Stretching zero-point energy of trichloroethylene

Consider the 5 bonds of trichloroethylene (SMILES ClC=C(Cl)Cl), leaving out all other motion: 1 is C–Cl (1.725 Å, a = 1.74 Å⁻¹); 2 is C–C (1.342 Å, a = 1.87 Å⁻¹); 3 is C–Cl (1.726 Å, a = 1.77 Å⁻¹); 4 is C–Cl (1.738 Å, a = 1.76 Å⁻¹); 5 is C–H (1.091 Å, a = 1.92 Å⁻¹). With Δrᵢ a bond's extension and aᵢ its Morse parameter, let xᵢ = aᵢΔrᵢ ∈ ℝ, pᵢ = −i∂/∂xᵢ and yᵢ = 1 − exp(−xᵢ). Wilson's kinetic matrix and B3LYP/def2-SVP force constants, rounded and without couplings under 0.4%, give symmetric matrices g and f. In cm⁻¹, H = p·gp + y·fy, with

p·gp = 5.71p₁² + 9.82p₂² + 5.91p₃² + 5.84p₄² + 66.8p₅² − 5.1(p₁p₂ + p₂p₅) − 4p₁p₅ − 5.2p₂p₃ − 4.7p₂p₄ − 3.8p₃p₄,
y·fy = 33600y₁² + 68300y₂² + 31200y₃² + 30400y₄² + 39100y₅² + 6100y₁y₂ + 710y₁y₃ + 900y₁y₄ + 1100y₁y₅ + 5600y₂y₃ + 5800y₂y₄ + 7300y₃y₄.

Bound its lowest eigenvalue E. All claims are about this model, not about experiment.

Bounds, including any figure marked "at least", are rounded outwards (lower ones down, upper ones up); within lower bounds, ε and d·η/2 are rounded up. The percentages below come from the printed numbers.

Uncoupled, each bond would be a Morse oscillator with energy √(gᵢᵢfᵢᵢ) − gᵢᵢ/4, in all 436.586 + 816.511 + 427.931 + 419.890 + 1599.431 = 3700.349. Since |2gᵢⱼpᵢpⱼ| ≤ ε(gᵢᵢpᵢ² + gⱼⱼpⱼ²) for ε = |gᵢⱼ|/√(gᵢᵢgⱼⱼ), and likewise for f, paying for the cross terms leaves the shares (0.556, −0.094, 0.334, 0.365, 0.797) of the gᵢᵢ and (0.894, 0.811, 0.809, 0.802, 0.984) of the fᵢᵢ. With a share that is negative, this way of separating the bonds gives no useful bound.

Completing a square with any vector field F(x) gives p·gp ≥ div F − F·g⁻¹F. Take F = N(y − η) for a matrix N with diagonal d, so that div F = Σdᵢ(1 − yᵢ), and put η = f⁻¹d/2. What remains is a quadratic form, and

E ≥ tr N − d·η/2 whenever f − Nᵀg⁻¹N ⪰ 0.

For N = diag(267.6, 401.8, 220.7, 224.5, 1474.8) that matrix has the pivots 18100, 36400, 15900, 13300, 5.00, and E ≥ 2589.4 − 15.50. The choice N = √(gf) makes the matrix vanish. Its trace is half the sum of the harmonic frequencies 559.4, 837.2, 918.9, 1662.6, 3237.8, which before their rounding is at least 3608.00. It has d = (417.78, 789.40, 396.04, 390.29, 1614.49) and η = (0.00529, 0.00511, 0.00522, 0.00523, 0.0206), whose unrounded values give d·η/2 ≤ 21.79.

From above, take the product of exp(−bᵢ(1 − mᵢ)xᵢ + bᵢyᵢ), with b = (76.71, 83.4, 72.66, 72.15, 24.19) and means ⟨y⟩ = m = (0.00557, 0.00527, 0.00568, 0.00566, 0.0206). Its energy is 1839.40 (kinetic) + 1839.60 (variances) + 22.44 (m·fm). Ritz's method multiplies it by polynomials in y. Each distance below is to the best opposite bound, 3586.21 or 3586.53, relative to the anharmonic correction 21.79.

method | bound | distance | time
N diagonal | ≥ 2573.90 | 4650% | 20 ms
N on bonds that meet (17 entries) | ≥ 3552.2 | 158% | 50 ms
N full (25 entries) | ≥ 3586.21 | 1.5% | 20 ms
degree 0 (1 function) | ≤ 3701.5 | 529% | 40 ms
degree 2 (21 functions) | ≤ 3601.3 | 69% | 40 ms
degree 4 (126 functions) | ≤ 3588.8 | 12% | 40 ms
degree 6 (462 functions) | ≤ 3586.89 | 3.1% | 50 ms
degree 8 (1287 functions) | ≤ 3586.59 | 1.7% | 100 ms
degree 12 (6188 functions) | ≤ 3586.53 | 1.5% | 300 ms

So 3586.21 ≤ E ≤ 3586.53 for trichloroethylene, and the uncoupled value is too high by at least 110.

Forcing some entries of N to zero, and maximizing its trace again, shows what the 5 kinds of pair with the largest |NᵢⱼNⱼᵢ| are worth; the loss is the fall in the lower bound. Couplings are relative to the geometric mean of the diagonal, and the correlation of the y's is the Ritz state's.

pairs | bonds | in g | in f | correlation | loss
(2,3) | C–C, C–Cl | −0.341 | 0.061 | −0.205 | 190
(1,2) | C–Cl, C–C | −0.341 | 0.064 | −0.205 | 170
(2,4) | C–C, C–Cl | −0.310 | 0.064 | −0.190 | 160
(3,4) | C–Cl, C–Cl | −0.323 | 0.119 | −0.260 | 120
(2,5) | C–C, C–H | −0.100 | 0 | −0.048 | 77

For other masses, recalculate the full N, and the Ritz value at degree 12 with b and m adapted to the new g. A deuteron on bond 5 makes g₅₅ = 35.99 and 3158.78 ≤ E ≤ 3159.11.

Gaps and ratios use the printed bounds unless stated. Intermediate decimals and uncertified values are each rounded from full precision. The final lower bound is that of the full N, kept to eight decimals.